Raising a lower bound with T1 and T2 operators, a few at a time: 6 electrons in 5 orbitals of acrolein with its H5–C1–C2–C3 dihedral at 88°

Acrolein (C₃H₄O, SMILES C=CC=O, with its heavy atoms numbered from the left), turned about its C1–C2 bond so that the dihedral H5–C1–C2–C3 is 88° (from 0°). Bond lengths in Å: C1–C2 1.33; C2–C3 1.46. We keep 6 electrons in 5 localized RHF/cc-pVDZ orbitals, and freeze the other 24. Filled in the mean field: 1 = σ(C2–C3), 2 = p(O), 3 = π(C1–C2). Empty: 4 = π*(C1–C2), 5 = σ*(C2–C3).

Let a_p and b_p remove an up and a down electron from orbital p, and E_pq = a_p†a_q + b_p†b_q. Then H = Σ h_pq E_pq + ½ Σ (pq|rs) (E_pq E_rs − δ_qr E_ps) is defined by these rounded integrals, with h_pq = h_qp and (pq|rs) = (qp|rs) = (rs|pq). Any others are set to zero. That can drop small repulsion integrals, apart from their mean field, which we add to h. With that and the rounding, this H is only a model of the active space. Energies are in millihartree.
h11 = −2903, h22 = −2240, h33 = −2011, h44 = −1692, h55 = −1881, h12 = −62, h13 = 93, h14 = −56, h15 = 2, h23 = 2, h24 = 12, h25 = 44, h34 = 292, h35 = 4, h45 = 85
(11|11) = 724, (11|22) = 305, (11|33) = 408, (11|44) = 373, (11|55) = 649, (22|22) = 745, (22|33) = 205, (22|44) = 190, (22|55) = 335, (33|33) = 422, (33|44) = 435, (33|55) = 396, (44|44) = 499, (44|55) = 367, (55|55) = 637
(12|12) = 5, (13|13) = 30, (14|14) = 20, (15|15) = 151, (24|24) = 2, (25|25) = 22, (34|34) = 118, (35|35) = 16, (45|45) = 14
(11|12) = −12, (11|13) = −6, (11|14) = 29, (11|15) = −3, (11|24) = −2, (11|25) = −44, (11|34) = −107, (11|35) = 4, (11|45) = 9, (22|12) = 18, (22|14) = 7, (22|15) = −51, (22|24) = −16, (22|25) = 72, (22|34) = −36, (22|45) = −2, (33|12) = −13, (33|13) = −11, (33|14) = 7, (33|15) = 57, (33|24) = 5, (33|25) = −25, (33|34) = −28, (33|35) = −4, (33|45) = 9, (44|12) = −14, (44|13) = −10, (44|14) = 2, (44|15) = 70, (44|23) = 3, (44|24) = 8, (44|25) = −23, (44|34) = 28, (44|35) = −4, (44|45) = 11, (55|12) = −7, (55|13) = −5, (55|14) = 23, (55|15) = −12, (55|24) = −2, (55|25) = −38, (55|34) = −101, (55|35) = 2, (55|45) = 9
(12|15) = −19, (12|25) = 2, (12|34) = 5, (13|14) = −22, (13|15) = 7, (13|23) = −3, (13|24) = 3, (13|35) = 11, (13|45) = −15, (14|15) = −4, (14|23) = 2, (14|24) = −3, (14|34) = −10, (14|35) = −11, (14|45) = 15, (15|24) = 3, (15|25) = −6, (15|34) = −30, (15|45) = 5, (23|34) = 3, (23|35) = −2, (23|45) = 2, (24|25) = −3, (24|34) = 3, (24|35) = 2, (24|45) = −2, (25|34) = 8, (34|45) = −3, (35|45) = −12

E₀ is the lowest energy of this finite-basis H for 6 electrons with total spin 0. ⟨H⟩ is linear in the moments γ_pq = ⟨E_pq⟩ and Γ(pq|rs) = ⟨E_pq E_rs⟩ − δ_qr γ_ps, the spin-free one- and two-electron reduced density matrices (RDMs). As H is real, we can take the state to be real, with γ_pq = γ_qp and Γ(pq|rs) = Γ(rs|pq) = Γ(qp|sr). Minimizing ⟨H⟩ over all values of the moments that meet a chosen set of necessary conditions is a semidefinite program, and gives a lower bound (the variational 2-RDM method, or bootstrap).

Our operators are the excitations E_pq, the triplet excitations M_pq = √6 b_p†a_q, the singlet pairs S_pq = b_q a_p + b_p a_q, the triplet pairs T_pq = √6 a_q a_p, the hole pairs S† and T†, and c_p = √2 a_p and c†. The square roots only clear fractions. Averaging a state over all directions of its spin leaves γ and Γ unchanged, so we always do so, for trial states too. Then γ and Γ determine the averages of our operators' products, through ⟨a_p†a_q⟩ = γ_pq/2, ⟨a_p†b_r†b_s a_q⟩ = [2Γ(pq|rs) + Γ(ps|rq)]/6 and ⟨a_p†a_r†a_s a_q⟩ = [Γ(pq|rs) − Γ(ps|rq)]/6, and the same with a and b exchanged.

The N-representability conditions that we impose are:
- Sum rules, two for the number of electrons and one for the total spin: Σ γ_pp = 6, Σ_r Γ(pq|rr) = 5γ_pq and Σ_r Γ(pr|rq) = −γ_pq.
- The square O†O has ⟨O†O⟩ ≥ 0 for every real combination O of the operators in a chosen basis, so that their moment matrix ⟨A†B⟩ is positive semidefinite. It has a block for each type of operator, and the constant 1 counts as type E. Complete blocks give the P (S, T), Q (S†, T†) and G (E, M) conditions.

For a cubic operator O, the three-body terms cancel in the anticommutator {O†, O} = O†O + OO†, which we take as its square. So ⟨{O†, O}⟩ ≥ 0 is one more condition on the same moments (Erdahl). Cubic operators in the basis get blocks of their own, with entries ⟨{A†, B}⟩. The blocks Ec and Ma hold the products E_pq c_r (spin 1/2) and M_pq a_r (spin 3/2), and if complete they give the T2 condition. Sc and Ta hold S_pq c_r (spin 1/2) and T_pq a_r (spin 3/2), and give T1. Not all are independent, as S_pq c_r + S_qr c_p + S_rp c_q = 0.

This H is small enough to diagonalize, so we do that first. To make a trial state, we take the main kets of the exact lowest state, and optimize and round their amplitudes. This trial state, which we don't normalize, gives an upper bound. In its kets, pq creates the singlet pair a_p†b_q† + a_q†b_p†, and pp creates a_p†b_p†.
ψ = 1000|11 22 33⟩ − 234|11 22 44⟩ − 76|22 33 55⟩ + 37|11 22 34⟩ + 33|11 22 45⟩ − 21|13 22 45⟩ + 18|22 44 55⟩ + 15|13 22 44⟩ − 11|11 22 55⟩ − 11|22 33 44⟩ − 10|11 33 55⟩ + 10|22 33 45⟩ − 7|12 33 55⟩ + 7|13 22 55⟩ + 7|14 22 33⟩ − 6|11 22 35⟩ + 4|11 23 45⟩ − 3|11 25 34⟩ − 3|12 33 44⟩ + 3|15 22 34⟩ + 3|15 22 44⟩ + 2|11 33 45⟩ + 2|11 44 55⟩ + 2|12 33 45⟩ + 2|12 44 55⟩ − 2|15 24 33⟩ − 2|22 34 55⟩ − |14 22 55⟩
Its energy is U ≈ −8856.812, and its correlation energy, counted from its first ket, is 42. The orbitals hold 1.99, 2.00, 1.89, 0.11 and 0.02 electrons, each rounded separately. By the gap we mean U minus the lower bound, and by a gain or loss a rise or fall of the lower bound. We also use E₀ to judge our progress and decide when to stop.

We start with every linear and quadratic operator in the basis. The bound is then −8858.134.

At each step we look for single operators or small groups that would rule out the current minimizer, and shortlist them, mainly by cheap estimates that use ψ. We try each candidate by solving again, and keep the one that raises the bound most per operator. Those that we show or work through are picked afterwards: the winner, and a sample that favours large gains and violations. Choices are made before rounding, and ties or very near ties are broken arbitrarily. Gains, losses and computed bounds follow from the rounded gaps, so a very small gain or loss shows as zero. Moments, matrix entries, weights and other diagnostics are each rounded from unrounded values, so they can disagree in the last digits, or show as zero when small. Numbers are computed in floating point unless they are called proved. Proved bounds are rounded outwards, and the windows between them come from the printed numbers, as do percentages. By the minimizer we mean the optimal moments, taken near their analytic centre if they aren't unique.

The dual solution is a certificate: it writes ⟨H⟩ as the bound plus nonnegative terms, such as weighted squares. A term's slack is its value in ψ, so the slacks add up to the gap and show where the bound, or ψ, falls short. In a tight certificate, an operator's square can therefore have a large weight only if the operator nearly annihilates ψ. A certificate's split into squares isn't unique, so squares that we quote in different places can come from different splits.

Step 1. The gap is 1.322. We try 22 candidates, and show 7.
Terms with most slack, taking at most one from each block: the square of E45 + 0.81 E13 + 0.7 E44 + 0.53 E33 + … with weight 44 has 0.53; the square of T34† + 0.16 T25† − 0.14 T35† + 0.12 T15† + … with weight 67 has 0.17.
Gains from some candidates: E31c1, E44c1, E45c1 and E54c1 → 0.039; M11a4, M11a5, M13a5 and M33a4 → 0.240; M11a4, M13a5, M33a4 and M41a3 → 0.217; M11a5, M13a4, M13a5 and M31a4 → 0.239; M11a5, M13a5 and M33a4 → 0.166; S11c4, S13c4, S14c3 and S33c5 → 0.158; S13c4, S13c5, S14c3 and S33c5 → 0.159.
A larger group can help where its members can't. So when progress is slow, we may also add many of a block's operators at once, and repeatedly drop those that the certificate needs least. Of the groups along the way that are small enough for one step (never over 14) and keep over 15% of the gain that the pruning starts with, we take the one that gains most per operator. Blocks that are hardly violated or lack fewer than four operators are left out. A dash means that the operators added gain too little to be worth pruning, or that pruning left no such group. In block Ec the pruning starts from only 64 of the missing operators.
block | lowest eigenvalue if complete | missing operators | gain from all | group left by pruning | its gain | per operator
Ec | −0.013 | 125 | 1.288 | E13c5, E31c4, E31c5, E41c1, E45c4, E45c5 | 0.510 | 0.085
Ma | −0.011 | 50 | 1.225 | M11a5, M13a4, M13a5, M31a4, M41a3 | 0.546 | 0.109
Sc | −0.011 | 50 | 1.194 | S11c4, S13c4, S33c1, S33c5, S44c5 | 0.419 | 0.084
We keep M11a5, M13a4, M13a5, M31a4 and M41a3.

In tables, O combines the new operators, and perhaps some already in the basis, so that its square has a negative average at the minimizer.

Steps 2 to 4, showing only what we keep:
step | gap | add | O | ⟨{O†, O}⟩ | in ψ | gain
2 | 0.776 | M33a5, M34a5 | M33a5 − 0.7 M11a5 − 0.5 M31a4 + 0.1 M13a5 + 0.08 M41a3 + 0.04 M34a5 | −0.0051 | 0.00069 | 0.100
3 | 0.676 | M51a3 | M13a4 − 0.14 M13a5 + 0.07 M31a4 − 0.02 M51a3 | −0.00060 | 0.00041 | 0.041
4 | 0.635 | M32a4 | M13a4 − 0.14 M13a5 + 0.07 M31a4 − 0.05 M32a4 − 0.02 M51a3 | −0.00058 | 0.00068 | 0.048

Step 5. The gap is 0.587. We try 45 candidates, and show 6.
Slack in each block or other part of the certificate, leaving out any that rounds to zero: E 0.27, M 0.07, S 0.03, S† 0.05, T† 0.11, Ma 0.06.
Terms with most slack: the square of E34 − 0.82 E55 − 0.81 E11 + 0.65 E44 + … with weight 80 has 0.13; the square of T34† − 0.77 T15† + 0.12 T24† − 0.09 T35† + … with weight 60 has 0.07; the square of M11a5 + 0.99 M13a4 + 0.52 M31a4 − 0.43 M33a5 + … with weight 44 has 0.05.
Gains from some candidates: M11a4 → 0.011; M12a5 → 0.020; M23a4 → 0.021; M31a5 → 0.011; M54a5 → 0.020; S15c4 and S44c3 → 0.000.
We again add many operators at once and prune them. In block Ec the pruning starts from only 64 of the missing operators.
block | lowest eigenvalue if complete | missing operators | gain from all | group left by pruning | its gain | per operator
Ec | −0.0055 | 125 | 0.553 | – | – | –
Ma | −0.0065 | 41 | 0.490 | M31a5, M41a2, M41a5, M42a5, M53a5 | 0.171 | 0.034
Sc | −0.0067 | 50 | 0.459 | S11c3, S14c5, S22c1, S33c1, S35c1, S44c1, S44c3, S45c1, S55c1, S55c2, S55c3, S55c4 | 0.139 | 0.012
We keep M31a5, M41a2, M41a5, M42a5 and M53a5.

Steps 6 to 9, showing only what we keep:
step | gap | add | O | ⟨{O†, O}⟩ | in ψ | gain
6 | 0.416 | M23a4 | (no short one found with round coefficients and a sizeable violation) | – | – | 0.032
7 | 0.384 | M33a4, M54a5 | M54a5 + 0.3 M33a4 + 0.01 M34a5 | −0.00088 | 0.00042 | 0.045
8 | 0.339 | M12a5 | M11a5 − 0.3 M13a4 + 0.2 M31a4 − 0.1 M12a5 − 0.03 M41a3 − 0.02 M13a5 | −0.00016 | 0.00027 | 0.026
9 | 0.313 | M14a5, M41a4, M43a5, M44a5 | M44a5 − 0.5 M54a5 + 0.33 M41a4 − 0.2 M43a5 − 0.01 M14a5 − 0.01 M41a3 | −0.00051 | 0.00085 | 0.053

Step 10. The gap is 0.260. We try 34 candidates.
Terms with most slack: the square of M41a5 + 0.93 M31a5 + 0.88 M13a4 + 0.32 M53a5 + … with weight 48 has 0.039; the square of E15 − 0.18 E35 + 0.17 E14 − 0.33 + … with weight 421 has 0.025; the square of T24† − 0.76 T25† + 0.22 T13† + 0.18 T23† + … with weight 40 has 0.025.
As a check, we then solve for each operator not yet in block Ma, with these gains: M11a2 → 0.002; M11a3 → 0.003; M11a4 → 0.008; M12a3 → 0.001; M12a4 → 0.003; M21a2 → 0.001; M21a3 → 0.002; M21a4 → 0.003; M21a5 → 0.005; M22a3 → 0.005; M22a4 → 0.008; M22a5 → 0.000; M23a5 → 0.007; M24a5 → 0.017; M31a2 → 0.006; M31a3 → 0.006; M32a3 → 0.002; M32a5 → 0.007; M42a3 → 0.008; M42a4 → 0.013; M43a4 → 0.010; M51a2 → 0.007; M51a4 → 0.002; M51a5 → 0.005; M52a3 → 0.011; M52a4 → 0.010; M52a5 → 0.013; M53a4 → 0.008.
The best of these is also the best of our candidates. We keep M24a5, which takes two electrons from π*(C1–C2) and σ*(C2–C3) and puts one into p(O).

Step 11. The gap is 0.243. We try 32 candidates, and show 4.
add | O | ⟨{O†, O}⟩ | in ψ | gain
M31a3 | M31a3 − M31a5 − 0.4 M11a5 + 0.3 M33a4 + 0.01 M41a2 | −0.00027 | 0.00073 | 0.006
M42a4 | (no short one found with round coefficients and a sizeable violation) | – | – | 0.028
M52a5 | M41a5 + 0.5 M53a5 − 0.1 M52a5 − 0.08 M42a5 + 0.01 M43a5 + 0.006 M41a3 | −0.000049 | 0.00064 | 0.021
M53a4 | M53a4 − 0.7 M33a4 − 0.5 M13a4 + 0.4 M41a4 − 0.03 M41a3 + 0.03 M51a3 | −0.00055 | 0.00052 | 0.011
We keep M42a4, which takes two electrons from p(O) and π*(C1–C2) and puts one into π*(C1–C2).

Step 12. The gap is 0.215. We try 28 candidates, and show 3.
Slack by part: E 0.039, M 0.035, S 0.031, S† 0.029, T† 0.013, Ma 0.068.
The minimizer has Γ(13|35) = −0.0055 (−0.0035 in ψ; coefficient 22 in ⟨H⟩, counting every term with this moment). For A = M31a3, B = M31a5, C = M11a5 and D = M41a2,
⟨{A†, A}⟩ = 3γ33 − Γ(11|33) − 2Γ(13|31) − 3Γ(33|33) = 0.00874
⟨{A†, B}⟩ = Γ(11|35) − Γ(13|51) − 3Γ(33|35) = 0.007925, ⟨{B†, B}⟩ = 3γ33 − 2Γ(11|33) + Γ(11|55) − Γ(13|31) − Γ(15|51) − 2Γ(33|55) − Γ(35|53) = 0.00889
⟨{A†, C}⟩ = −2Γ(13|35) − Γ(15|33) = 0.00523, ⟨{B†, C}⟩ = 3γ13 − 3Γ(11|13) − 2Γ(13|55) − Γ(15|53) = 0.00236, ⟨{C†, C}⟩ = 3γ11 − 3Γ(11|11) − Γ(11|55) − 2Γ(15|51) = 0.00693
⟨{A†, D}⟩ = −2Γ(23|34) − Γ(24|33) = 0.000, ⟨{B†, D}⟩ = −Γ(24|35) − 2Γ(25|34) = 0.047, ⟨{C†, D}⟩ = −2Γ(14|25) − Γ(15|24) = 0.009, ⟨{D†, D}⟩ = 3γ44 + Γ(11|22) − 2Γ(11|44) − Γ(12|21) − Γ(14|41) − 2Γ(22|44) − Γ(24|42) = 5.63
So O = A − 0.8B − 0.5C + 0.007D has ⟨{O†, O}⟩ = −0.00017, against 0.0010 in ψ.
Adding M31a3 gains 0.010.
Other candidates:
add | O | ⟨{O†, O}⟩ | in ψ | gain
M51a5 | M51a5 + 0.84 M41a4 + 0.8 M31a5 + 0.8 M54a5 − 0.3 M33a5 − 0.01 M41a2 | −0.00021 | 0.00062 | 0.010
M53a4 | M53a4 − 0.8 M33a4 − 0.5 M13a4 + 0.4 M41a4 − 0.03 M41a3 + 0.03 M51a3 | −0.00085 | 0.00054 | 0.013
We keep M53a4, which takes two electrons from π(C1–C2) and π*(C1–C2) and puts one into σ*(C2–C3). Since M53a4 takes an electron from the nearly empty π*(C1–C2), and its adjoint takes an electron from the nearly empty σ*(C2–C3), both nearly annihilate ψ, and its square averages to only 0.0033 there. The new certificate has M53a4 in the square of M11a5 − 0.88 M13a4 − 0.57 M41a5 + 0.53 M53a4 + …, with weight 40, and its cross terms with M53a4 supply 75 of the coefficient 114 of Γ(15|33) in ⟨H⟩.

Step 13. The gap is 0.202. We try 26 candidates, and show 1.
add | O | ⟨{O†, O}⟩ | in ψ | gain
M23a5 | (no short one found with round coefficients and a sizeable violation) | – | – | 0.008
We keep M23a5, which takes two electrons from π(C1–C2) and σ*(C2–C3) and puts one into p(O).

Step 14. The gap is 0.194. We try 23 candidates, and show 1.
add | O | ⟨{O†, O}⟩ | in ψ | gain
M21a5 | (no short one found with round coefficients and a sizeable violation) | – | – | 0.012
We keep M21a5, which takes two electrons from σ(C2–C3) and σ*(C2–C3) and puts one into p(O). Since M21a5 puts an electron into the nearly full p(O), and its adjoint puts an electron into the nearly full σ(C2–C3), both nearly annihilate ψ, and its square averages to only 0.0059 there. The new certificate has M21a5 in the square of M33a5 + 0.97 M11a5 − 0.35 M21a5 − 0.24 M33a4 + …, with weight 53, and its cross terms with M21a5 supply −108 of the coefficient −124 of γ12 in ⟨H⟩.

Step 15. The gap is 0.182. We try 24 candidates, and show 1.
Terms with most slack: the square of M41a5 + 0.63 M31a5 + 0.46 M13a4 − 0.21 M11a5 + … with weight 50 has 0.033; the square of M34 − 0.83 M15 − 0.45 M44 − 0.44 M55 + … with weight 29 has 0.025.
add | O | ⟨{O†, O}⟩ | in ψ | gain
M42a3 | (no short one found with round coefficients and a sizeable violation) | – | – | 0.011
We keep M42a3, which takes two electrons from p(O) and π(C1–C2) and puts one into π*(C1–C2). To see why M32a4 and M42a3 go together, note that M32a4|11 22 44⟩ = −M42a3|11 22 33⟩. These kets have amplitudes −234 and 1000 in ψ, so they cancel in M32a4 − 0.23 M42a3. Its square averages to 0.011 in ψ, against 0.32 for M32a4 alone.

Step 16. The gap is 0.171. We try 24 candidates, and show 1.
add | O | ⟨{O†, O}⟩ | in ψ | gain
M11a4 | (no short one found with round coefficients and a sizeable violation) | – | – | 0.011
We keep M11a4, which takes two electrons from σ(C2–C3) and π*(C1–C2) and puts one into σ(C2–C3). The new certificate has M11a4 in the square of M11a4 + 0.99 M33a5 + 0.65 M41a5 + 0.58 M11a5 + …, with weight 21.

Step 17. The gap is 0.160. We try 24 candidates, and show 1.
add | O | ⟨{O†, O}⟩ | in ψ | gain
M43a4 | (no short one found with round coefficients and a sizeable violation) | – | – | 0.006
We keep M43a4, which takes two electrons from π(C1–C2) and π*(C1–C2) and puts one into π*(C1–C2).

Step 18. The gap is 0.154. We try 19 candidates.
Slack by part: E 0.023, M 0.032, S 0.020, S† 0.021, T† 0.005, Ma 0.053.
As a check, we then solve for each operator not yet in block Ma, with these gains: M11a2 → 0.002; M11a3 → 0.001; M12a3 → 0.000; M12a4 → 0.001; M21a2 → 0.000; M21a3 → 0.001; M21a4 → 0.003; M22a3 → 0.001; M22a4 → 0.000; M22a5 → 0.000; M31a2 → 0.002; M31a3 → 0.003; M32a3 → 0.003; M32a5 → 0.000; M51a2 → 0.006; M51a4 → 0.004; M51a5 → 0.003; M52a3 → 0.005; M52a4 → 0.004; M52a5 → 0.004.
The best of these is also the best of our candidates. We keep M51a2, which takes two electrons from σ(C2–C3) and p(O) and puts one into σ*(C2–C3). Note that M12a5|22 33 55⟩ = M51a2|11 22 33⟩. These kets have amplitudes −76 and 1000 in ψ, so they cancel in M12a5 + 0.076 M51a2. Its square averages to 0.0035 in ψ, against 0.038 for M12a5 alone.

Step 19. The gap is 0.148. We try 22 candidates, and show 1.
add | O | ⟨{O†, O}⟩ | in ψ | gain
M52a3 | (no short one found with round coefficients and a sizeable violation) | – | – | 0.006
We keep M52a3, which takes two electrons from p(O) and π(C1–C2) and puts one into σ*(C2–C3).

Steps 20 to 23, showing only what we keep:
step | gap | add | O | ⟨{O†, O}⟩ | in ψ | gain
20 | 0.142 | M52a5 | (no short one found with round coefficients and a sizeable violation) | – | – | 0.012
21 | 0.130 | M51a4 | (no short one found with round coefficients and a sizeable violation) | – | – | 0.005
22 | 0.125 | M51a5 | (no short one found with round coefficients and a sizeable violation) | – | – | 0.005
23 | 0.120 | M12a4, M21a4 | (no short one found with round coefficients and a sizeable violation) | – | – | 0.009

With 37 operators added, the bound is −8856.923 and the gap is 0.111. We stop here, because little is left to gain in this way.

Gains from completing one block: Ec → 0.078; Ma → 0.014; Sc → 0.013; Ta → 0.000.
Completing every cubic block would leave a gap of 0.033.

To see which of the first 18 choices still matter, we take each out of the final basis in turn:
operators | gain when added | loss if removed now
M11a5, M13a4, M13a5, M31a4, M41a3 | 0.546 | 0.121
M33a5, M34a5 | 0.100 | 0.023
M51a3 | 0.041 | 0.023
M32a4 | 0.048 | 0.017
M31a5, M41a2, M41a5, M42a5, M53a5 | 0.171 | 0.044
M23a4 | 0.032 | 0.010
M33a4, M54a5 | 0.045 | 0.053
M12a5 | 0.026 | 0.006
M14a5, M41a4, M43a5, M44a5 | 0.053 | 0.046
M24a5 | 0.017 | 0.013
M42a4 | 0.028 | 0.012
M53a4 | 0.013 | 0.008
M23a5 | 0.008 | 0.009
M21a5 | 0.012 | 0.012
M42a3 | 0.011 | 0.017
M11a4 | 0.011 | 0.010
M43a4 | 0.006 | 0.014
M51a2 | 0.006 | 0.010

A cheaper search takes the candidate with the highest score per operator at each step, without trying the others. Let −v be the lowest eigenvalue that the candidate's block would have at the minimizer, and s the average in ψ of that eigenvector's square. To offset the factors √6, we divide the violations in blocks Ma and Ta by 1.5 before comparing them. From the same start, each score picks up to 14 operators, and stops sooner if it finds no candidate that fits. These are its picks, and the gap after each:
By the violation v: S13c4, S13c5, S14c3 and S33c5 → 1.163; S55c4 → 0.976; S11c5 → 0.865; S33c4 → 0.775; S35c1 → 0.685; S44c3 → 0.654; S12c5 → 0.595; S44c5 → 0.578; S15c4 → 0.549; S11c4 → 0.512; S12c4 → 0.430.
By the relative violation v/(v + s): M11a5, M13a5 and M31a4 → 1.169; M41a3 → 1.004; M13a4 → 0.776; M33a4 → 0.742; M51a3 → 0.684; M11a4 → 0.647; M31a5 → 0.624; M41a5 → 0.592; M54a5 → 0.580; M43a5 → 0.563; M32a5 → 0.515; M11a3 → 0.507.
By their product v²/(v + s): S13c4, S13c5, S14c3 and S33c5 → 1.163; S55c4 → 0.976; S11c5 → 0.865; S33c4 → 0.775; S35c1 → 0.685; S44c3 → 0.654; S12c5 → 0.595; S15c4 → 0.576; S44c5 → 0.549; S11c4 and S12c4 → 0.430.
The search above, which also added many operators at once and pruned them, left 0.416 after 14 operators.

The sum-of-squares certificate for the conditions that we chose, rounded to rational numbers and verified in exact arithmetic, proves E₀ ≥ −8856.924. These are some of its main squares:
weight | operator | slack
143 | M54a5 − 0.28 M33a4 + 0.23 M53a5 + 0.19 M13a4 + … | 0.006
105 | M11a4 + 0.17 M31a5 − 0.14 M13a4 − 0.12 M23a4 + … | 0.004
88 | M11a5 + 0.38 M33a5 − 0.26 M21a5 + 0.15 M53a4 + … | 0.002
52 | M33a4 + 0.58 M12a5 − 0.54 M43a4 − 0.47 M31a5 + … | 0.006
45 | M13a4 − 0.35 M53a4 − 0.31 M23a4 − 0.3 M33a5 + … | 0.004
22 | M53a5 − 0.72 M52a5 + 0.63 M51a5 + 0.59 M32a4 + … | 0.014

With the trial state, we have proved −8856.924 ≤ E₀ ≤ −8856.812, a window of 0.112, or 0.27% of ψ's correlation energy. Our earlier diagonalization gave E₀ ≈ −8856.844, so the lower bound is off by 0.080 and the upper by 0.032.